Moment hierarchy for the spin-3/2 Heisenberg model on a 3/8-depleted simple cubic lattice, J = (0.3, 1)

Spins 3/2 sit on an infinite simple cubic lattice with 3/8 of its sites removed. Its 3D cell has five sites (A1, A2, B1, B2, C), and B1(0,1,0) is B1 shifted by (0,1,0) cells. Each cell's ten bonds form two symmetry classes:
class 1, J₁ = 0.3: A1–B1, A1–B1(0,1,0), A1–B2, A1–B2(0,0,−1), A2–B1, A2–B1(0,0,1), A2–B2, A2–B2(0,−1,0) (making sheets)
class 2, J₂ = 1: A1–C, A2–C(−1,0,0) (making three-site paths)
H = Σ J Sᵢ·Sⱼ counts each bond once, with ħ = 1. Bound the ground-state energy per site, e.

Bounds and proved ranges are rounded outwards (lower ends down, upper ends up), and a tiny safety margin can shift even round values. Gaps and percentages come from the printed numbers.

Let c₁, c₂ be the means of ⟨S·S⟩ over each class. Then e = 0.48 c₁ + 0.4 c₂. Squares give a first bound. Their four-spin terms cancel by S×S = iS, and an unbonded pair is given its extreme S·S.
Let S be A1's spin, and L₁ the sum over B1, B1(0,1,0), B2, B2(0,0,−1) and L₂ the spin of C. For U = −5S − 0.7 L₁ − 1.5 L₂ + iS×(0.5 L₁ + L₂) and V = 7.5 + S·(0.5 L₁ + L₂),
  0 ≤ U†·U + V² = 150 + 18.55 S·L₁ + 36S·L₂ + 1.4275 L₁² + 5.85 L₁·L₂ + 6L₂².
On average S·L₁ = 4c₁, S·L₂ = c₂, L₁² ≤ 42, L₁·L₂ ≤ 9 and L₂² = 3.75, so 74.2 c₁ + 36c₂ ≥ −285.105.
Let S be C's spin, and L₂ the sum over A1, A2(1,0,0). For U = −4S − 1.5 L₂ + iS×L₂ and V = 6 + S·L₂,
  0 ≤ U†·U + V² = 96 + 28S·L₂ + 6L₂².
On average S·L₂ = 2c₂ and L₂² ≤ 12, so 56c₂ ≥ −168.
Multiplying by 0.006469 and 0.002984 and adding gives e ≥ −2.34566 + R, with the remainder R = 0.0000002 c₁ + 0.00002 c₂ (rounded away from zero). Since c₁ ≥ −15/4 and c₂ ≥ −15/4, R ≥ −0.00008. So e ≥ −2.3458.

Any state bounds e from above. These repeat a unit along the given cell vectors, perhaps with commuting or disjoint gates on top, so that interval arithmetic can evaluate them on the infinite lattice.
optimized unit | repeated by | e ≤
five unentangled spins | (1,0,0) (0,1,0) (0,0,1) | −1.98 + 10⁻⁶
five spins with 10 commuting gates exp(−iθSᶻSᶻ), one a bond, in local axes | (1,0,0) (0,1,0) (0,0,1) | −2.2000
one 8-site and two 6-site clusters | (1,0,2) (1,−1,−1) (0,1,−1) | −2.1834
one 8-site and two 6-site clusters joined by eight 2-site gates | (2,−1,1) (0,1,1) (0,1,−1) | −2.2033

The matrix ⟨P†Q⟩ over any list of operators is positive semidefinite in every state. A ground state averaged over symmetries keeps its energy, so entries can be equated under translations and 16 point operations, and many vanish or coincide by spin symmetries and time reversal. Optimizing over the remaining entries, or moments, is a semidefinite program, whose dual certificate is verified in interval arithmetic. Lists are centred on A1, B1 and C, with 1 included, and reach is the sum of an operator's sites' distances from the centre, in bonds. For example, with A1, B1, C as sites 0 to 2, the matrix's real part, summed over components, includes
P \ Q | S₀ | S₁ | S₂ | iS₀×S₁ | iS₀×S₂
S₀ | 15/4 | c₁ | c₂ | −c₁ | −c₂
S₁ | c₁ | 15/4 | ⟨S₁·S₂⟩ | c₁ | 0
S₂ | c₂ | ⟨S₁·S₂⟩ | 15/4 | 0 | c₂
iS₀×S₁ | −c₁ | c₁ | 0 | 225/16 − c₁ − ⟨(S₀·S₁)²⟩ | (15/4)⟨S₁·S₂⟩ − Re⟨(S₀·S₁)(S₀·S₂)⟩
iS₀×S₂ | −c₂ | 0 | c₂ | (15/4)⟨S₁·S₂⟩ − Re⟨(S₀·S₁)(S₀·S₂)⟩ | 225/16 − c₂ − ⟨(S₀·S₂)²⟩

rung | operators added (how many at each centre) | moments | e ≥ | relative gap to −2.2033 | uncertified c₁, c₂ | seconds
1 | Sᵢ to reach 1 (6+5+3) | 8 | −3.3001 | 50% | −3.75, −3.75 | <0.1
2 | Sᵢ to reach 4 (67+75+63) | 131 | −3.3001 | 50% | −3.75, −3.75 | 0.1
3 | Sᵢ·Sⱼ on bonds to reach 5 (50+44+34) | 244 | −3.3001 | 50% | −3.75, −3.75 | 0.2
4 | Sᵢ×Sⱼ on bonds to reach 5 (50+44+34) | 453 | −2.3005 | 4.4% | −2.38, −2.89 | 0.7
5 | rank-2 SᵢSⱼ on bonds to reach 5 (50+44+34) | 453 | −2.3005 | 4.4% | −2.38, −2.89 | 0.8
6 | products of spins two steps apart to reach 2 (57+54+27) | 919 | −2.2627 | 2.7% | −2.33, −2.86 | 1
7 | three-spin products to reach 2 (40+24+4) | 1246 | −2.2590 | 2.5% | −2.33, −2.85 | 2
8 | Sᵢ to reach 5 (131+119+103); Sᵢ×Sⱼ on bonds to reach 7 (98+100+90); products of spins two steps apart to reach 4 (201+198+111); three-spin products to reach 4 (108+104+36) | 4246 | −2.2534 | 2.3% | −2.32, −2.85 | 33
Rank 2 is the symmetric traceless part of the tensor product, and pairs two steps apart get all three products. Three-spin products live on connected triples, as Sᵢ(Sⱼ·Sₖ) and Sᵢ·(Sⱼ×Sₖ). The levels of a two-arm star require c₁ + c₂ ≥ −6, but rungs 1, 2 and 3 have −7.50, −7.50 and −7.50. Rung 4 has −5.27. Here and below, a list inherits the bound of any list that it contains, where that is higher than its own solve gave.

Starting from rung 7's −2.2590, each group of operators is either dropped or extended by one shell, and the extensions' gains were used to choose rung 8:
operators | e ≥ if dropped | next reach (how many) | moments | e ≥ if extended
Sᵢ | −2.2948 | 5 (131+119+103) | 1719 | −2.2581
Sᵢ·Sⱼ on bonds | −2.2663 | 7 (98+100+90) | 1525 | −2.2590
Sᵢ×Sⱼ on bonds | −2.3122 | 7 (98+100+90) | 1795 | −2.2570
rank-2 SᵢSⱼ on bonds | −2.2590 | 7 (98+100+90) | 2074 | −2.2590
products of spins two steps apart | −2.2663 | 4 (201+198+111) | 2264 | −2.2580
three-spin products | −2.2627 | 3 (92+88+36) | 1772 | −2.2569
Dropping Sᵢ×Sⱼ on bonds costs most, 0.0532 or 96% of that rung's gap.

Rung 8 raises the −2.3458 worked out above to −2.2534, with a separate certificate that isn't printed. So −2.2534 ≤ e ≤ −2.2033, which is 0.2233 to 0.2734 below the unentangled state's −1.98. Quantum Monte Carlo on 1080 sites at temperature 1/20 gives an uncertified −2.2433 ± 0.0006, 20% of the way from the lower bound to the upper. Minimizing and maximizing a mean under rung 7 and e ≤ −2.2033 bounds it too.
symmetry-averaged mean | rung 8, uncertified | best trial state | proved range
c₁ | −2.322 | −2.215 | −2.464 to −2.098
c₂ | −2.847 | −2.850 | −2.990 to −2.552
S·S on A1–A2 (2 steps) | 1.878 | not run | 1.241 to 2.175
S·S on A1–A1(0,1,0) (2 steps) | 1.827 | not run | 1.083 to 2.173
S·S on A1–C(−1,0,0) (3 steps) | −1.760 | not run | −2.254 to −0.900
S·S on A1–B1(1,0,0) (3 steps) | −2.030 | not run | −2.348 to −1.278
S·S on A1–A1(1,0,0) (4 steps) | 1.817 | not run | not run

At other values of the spin S, rung 7 and a state with commuting gates, its repeating unit and angles chosen afresh for each row, give these bounds, beside the rung's uncertified means, all divided by S²:
S | e/S² ≥ | e/S² ≤ | relative gap | c₁ | c₂ | S·S on A1–A2
1/2 | −1.2858 | −1.2167 | 5.7% | −1.13 | −1.86 | 0.68
1 | −1.0727 | −1.0313 | 4.0% | −1.06 | −1.42 | 0.78
2 | −0.9713 | −0.9522 | 2.0% | −1.03 | −1.20 | 0.88
5/2 | −0.9521 | −0.9372 | 1.6% | −1.02 | −1.15 | 0.90
3 | −0.9396 | −0.9273 | 1.3% | −1.02 | −1.13 | 0.92